The inverse-distance sum at S in carbonyl sulfide from density matrices under an energy cap

Carbonyl sulfide, OCS, is linear, in the order O–C–S along z. It has O–C = 1.16 Å and C–S = 1.57 Å. Ĥ is the Coulomb Hamiltonian of 10 electrons (20 more are frozen) in 9 orbitals: 2π⁴ 9σ² 3π⁴ of Hartree–Fock (RHF) in cc-pVDZ, and the 4 virtual combinations closest to the STO-3G space. Its rounded integrals define a finite-basis problem, not the continuum one. Energies are in mEh, with totals counted from E(RHF) = −510.290 Eh. The Fock levels are 2π −657 (60% on O), 9σ −632 (73% on S), 3π −417 (78% on S), 4π 207 (60% on C), 10σ 384 (51% on S) and 11σ 1003 (53% on C). Percentages are uncertified weights of orbitals on atoms and, below, of vectors in excitations i → a of the RHF determinant (only the largest are listed).

ψ is the lowest of 1386 ¹A₁ states (in C₂v), and A is the inverse-distance sum at S, Σ1/r over the active electrons, with r measured from the S nucleus (in a₀⁻¹). Operators are projected on these states. Enclose ⟨A⟩ in ψ by semidefinite programs over the 504 elements of the one- and two-electron density matrices, given the electron number N, the spin S and an upper bound U on the energy. Bounds are rounded outwards. Widths are taken from the printed bounds; other table entries, intermediate steps and diagnostics use unrounded values.

The one-electron matrix of A has the rounded eigenvalues 0.193 (×2), 0.254, 0.319 (×2), 0.555, 0.676 (×2), 0.796. Filling the unrounded ones from either end with 5 pairs gives A₋ = 2.55 ≤ A ≤ A₊ = 6.05. Shell by shell, RHF gives 4×0.2500 (2π) + 2×0.6223 (9σ) + 4×0.5563 (3π) ≈ 4.470. Every state has ⟨O†O⟩ ≥ 0 for O ~ aa (D), a†a† (Q) and a†a (G), and ⟨O†O + OO†⟩ ≥ 0 for aaa (T1) and a†aa (T2). For O ~ a†a that keep its spin and spatial symmetry, the eigenstate ψ also obeys 9 Brillouin equations ⟨[Ĥ, O]⟩ = 0 (B) and, being the lowest, stability, ⟨[O†, [Ĥ, O]]⟩ ≥ 0 (St). So ⟨A⟩ lies between the extremes of A over all density matrices that pass these tests and have ⟨Ĥ⟩ ≤ U; no gap is needed. With U = −94.34, from full CI, verified dual solutions give these intervals, whose widths are in units of 0.00865, the distance from RHF's 4.46989 to the uncertified true 4.46124:
conditions | largest block | seconds | energy ≥ | ⟨A⟩ | width
D and occupations ≤ 2 | 18 | 0.18 | −5661 | [2.93, 5.74] | 320
DQ | 18 | 0.22 | −670 | [3.90, 4.96] | 120
DQG | 27 | 0.56 | −107 | [4.36, 4.55] | 22
DQG + B | 27 | 0.53 | −107 | [4.427, 4.490] | 7.3
DQG + T1 + T2 | 189 | 17 | −94.94 | [4.441, 4.481] | 4.6
DQG + T1 + T2 + B | 189 | 17 | −94.94 | [4.454, 4.468] | 1.6

B removes 67% of the DQG width. It cannot raise the energy bound, since the relaxed set is closed under orbital rotations. T1 and T2 take the distance from that bound to U from 12.66 to 0.6, for which a square-root law predicts a width of 0.19×√(0.6/12.66) ≈ 0.041; it is 0.04. Keeping occupations between 0 and 2, DQG + B gives [4.420, 4.499] without D, [4.406, 4.502] without Q and [4.05, 4.87] without G.

On states of this N and S, with the squares O†O sorted by O's spin, the DQG certificates read, with rounded multipliers, A − 4.36 ⪰ 0.00354(U − Ĥ) + squares, whose mean in ψ includes 71% from singlet G, 8.1% from triplet G and 7.5% from singlet Q; and 4.55 − A ⪰ 0.00353(U − Ĥ) + squares, whose mean in ψ includes 65% from singlet G, 11% from singlet Q and 9.0% from triplet Q. DQG's extreme one-electron density matrices (uncertified) differ most in:
element | of A | at the minimum | in ψ | at the maximum
3π–4π | 0.165 | −0.128 | −0.016 | 0.097
9σ–10σ | 0.123 | −0.031 | −0.005 | 0.022
3π (one orbital) | 0.556 | 1.947 | 1.971 | 1.966
2π–3π | 0.109 | −1×10⁻⁵ | 0.008 | 0.013
The minimum has |⟨[Ĥ, O]⟩| = 190 for the rotation of 3π into 4π, and a violated doublet T2 condition, led by a†(2π) a(2π) a(4π). The maximum has |⟨[Ĥ, O]⟩| = 170 for the rotation of 3π into 4π, and a violated doublet T2 condition, led by a†(2π) a(2π) a(4π).

Looser caps give these intervals, beside the extremes over genuine states under the same cap:
cap U | all ¹A₁ states (uncertified) | DQG | DQG + B | DQG + B + St
none | – | [2.55, 6.05] | [2.63, 5.80] | [3.69, 5.33]
0 (RHF) | [4.22, 4.70] | [4.20, 4.72] | [4.35, 4.57] | [4.35, 4.56]
−85.0 (CISD) | [4.38, 4.54] | [4.34, 4.58] | [4.416, 4.501] | [4.416, 4.501]
−94.34 (full CI) | [4.4586, 4.4639] | [4.36, 4.55] | [4.427, 4.490] | [4.427, 4.490]

Under the RHF and CISD caps, DQG + B gives a narrower interval than perfect knowledge of which density matrices belong to states would. With no cap, B and St leave 47% of DQG's interval, and B alone 91%. The RHF value, 4.4699, is first excluded by DQG + T1 + T2 + B, and that proves that correlation in this space lowers ⟨A⟩ by 0.001 to 0.016 a₀⁻¹.